Local-energy lower bounds in the singlet M = 0⁻ sector of charges −1, −1, +5 with masses 1, 1, 0.5 in a plane

Particles 1, 2 and 3 have charges −1, −1, +5 and masses 1, 1, 0.5, and move in a continuous plane, with 1/r potentials. The first two are identical, with spin ½. With ħ = 1,
H = p₁²/2 + p₂²/2 + p₃² − 5/r₁ − 5/r₂ + 1/r₁₂,
where r₁ and r₂ are measured from particle 3 and p₃ = −p₁ − p₂.
The singlet M = 0⁻ sector has angular momentum 0, odd parity under reflection and symmetry in the positions of 1 and 2. It has no s orbitals, so its continuum starts at E∞ = −1.85185185…, the 2p energy of the pair (1, 3), whose reduced mass is 1/3. Bound the bottom E₁ of its spectrum from below without knowing any higher level, with gaps relative to the binding energy B = E∞ − E₁.

Bounds and the final range are rounded outwards (lower ends down, upper ends up). Gaps come from the printed numbers.

Barta's inequality. Every function of the sector is A times a function of r₁, r₂, r₁₂, with A = x₁y₂ − y₁x₂. Exchange symmetry forces a node on r₁ = r₂. Take φ = N exp(−S) with N = A(r₂² − r₁²), which needn't be normalizable. Writing ψ = φf gives ⟨H⟩ = ∫ |φ|² Σᵢ|∇ᵢf|²/(2mᵢ) + ⟨Hφ/φ⟩, so E₁ is at least the infimum of the local energy Hφ/φ = V + Σᵢ(ΔᵢS − |∇ᵢS|² + 2∇ᵢS·∇ᵢN/N)/(2mᵢ), as the kinetic energy annihilates N. The poles of the potential V cancel if S's slope in each distance is exactly that pair's reduced mass times its attraction, divided by ½ (in a plane) plus the order of N's zero where that pair meets, here (1/3) × 5/1.5 and −0.5 × 1/2.5. That gives S₀ ≈ (10/9)r₁ + (10/9)r₂ − 0.2r₁₂ and, with θᵢ the angle at particle i,
Hφ/φ ≈ −3.744 + 0.222 cos θ₁ + 0.222 cos θ₂ − 2.469 cos θ₃ + (20/3 + (40/9) cos θ₃)/(r₁ + r₂),
whose last term is positive and vanishes far out. The rest is least on a straight line, since a stationary triangle would need all three cosines' coefficients to share a strict sign. With particle 1, 2 or 3 in the middle it is −6.213, −6.213 or −0.831, so E₁ ≥ −6.22. Dropping the repulsion and p₃² gives −68/9, which is worse. From above, 142 Hylleraas terms give E₁ ≤ −2.406092, which sets the scale B ≈ 0.5542.

Cubic corrections. Take S = S₀ + P/(ℓ² + r₁² + r₂²) with ℓ = 10, where the cubic P leaves those slopes unchanged wherever two particles meet. Hφ/φ is concave in P, so the best P solves a convex problem. Its terms were dropped one at a time, always the one least missed on a sample of triangles. The table admits them in the reverse order, and gives the best bound so far:
term added | E₁ ≥ | gap/B
(r₁³ + r₂³) | −3.69 | 2.3
(r₁ + r₂)(r₁r₂ − r₁₂²) | −3.47 | 1.9
r₁₂² | −3.28 | 1.6
r₁₂³ | −3.006 | 1.1
[r₁r₂(r₁ + r₂ − r₁₂) + r₁₂(r₁² + r₂²)/2] | −2.882 | 0.86
(r₁² + r₂²) | −2.783 | 0.68
With all the terms, ℓ = 2 gives −3.033, ℓ = 4 gives −2.838 and ℓ = 40 gives −3.336.

Certificates. Clearing denominators turns Hφ/φ − E into a polynomial of degree 12, and its Bernstein coefficients are checked to be nonnegative on boxes of size and shape that cover all triangles, however large. With P's coefficients rounded, which can cost a little,
P = −1.2(r₁³ + r₂³) proves E₁ ≥ −3.7;
P = 3.63r₁₂² − 1.12(r₁³ + r₂³) − 0.566r₁₂³ − 0.766(r₁ + r₂)(r₁r₂ − r₁₂²) + 0.631[r₁r₂(r₁ + r₂ − r₁₂) + r₁₂(r₁² + r₂²)/2] proves E₁ ≥ −2.884. On a few triangles, the local energy of S₀ compares as follows with that for the last P, whose three parts use the unrounded slopes:
r₁, r₂, r₁₂ | Hφ/φ for S₀ | S's three slopes | V | terms linear in S | quadratic term | Hφ/φ
3, 6, 3 | −4.98 | 0.903, 0.439, 0.150 | −2.167 | 2.281 | −2.258 | −2.144
3, 15, 18 | −0.71 | 1.27, 0.163, 0.166 | −1.94 | 1.58 | −2.31 | −2.67
6, 9, 12 | −2.41 | 0.823, 0.355, 0.359 | −1.31 | 0.22 | −1.50 | −2.59
6, 30, 30 | −3.55 | 1.20, −0.0230, 0.308 | −0.97 | 0.86 | −2.29 | −2.40
12, 15, 3 | −5.80 | 0.586, 0.221, 0.0845 | −0.42 | 0.49 | −0.82 | −0.75
18, 24, 30 | −3.27 | 0.663, 0.163, 0.431 | −0.453 | −0.081 | −1.112 | −1.646

What holds the cubic bound down at ℓ = 10. The dual optimum (uncertified) is a distribution over the triangles where Hφ/φ is least, here with r₁ ≤ r₂. Each row merges nearby triangles and shows the heaviest:
weight | r₁, r₂, r₁₂
52% | 1.21, 3.10, 1.89 (flat)
29% | 5.3, 17.1, 21.3
19% | infinitely large, as ≈ 0 : 1.00 : 1.00 (flat)
< 1% | all others

Higher degrees. Take S = S₀ + P/(ℓ² + r₁² + r₂²)ⁿ, with P of degree 2n + 1 and ℓ from a coarse scan:
n | coefficients | ℓ | E₁ ≥ | gap/B | seconds
1 | 6 | 10 | −2.783 | 0.68 | 0.6
2 | 23 | 10 | −2.4211 | 0.027 | 3
3 | 55 | 7 | −2.40856 | 0.0045 | 10
4 | 106 | 4 | −2.40651 | 7.5e-4 | 60
So −2.40651 ≤ E₁ ≤ −2.406092. The binding energy lies between 0.554240 and 0.554659.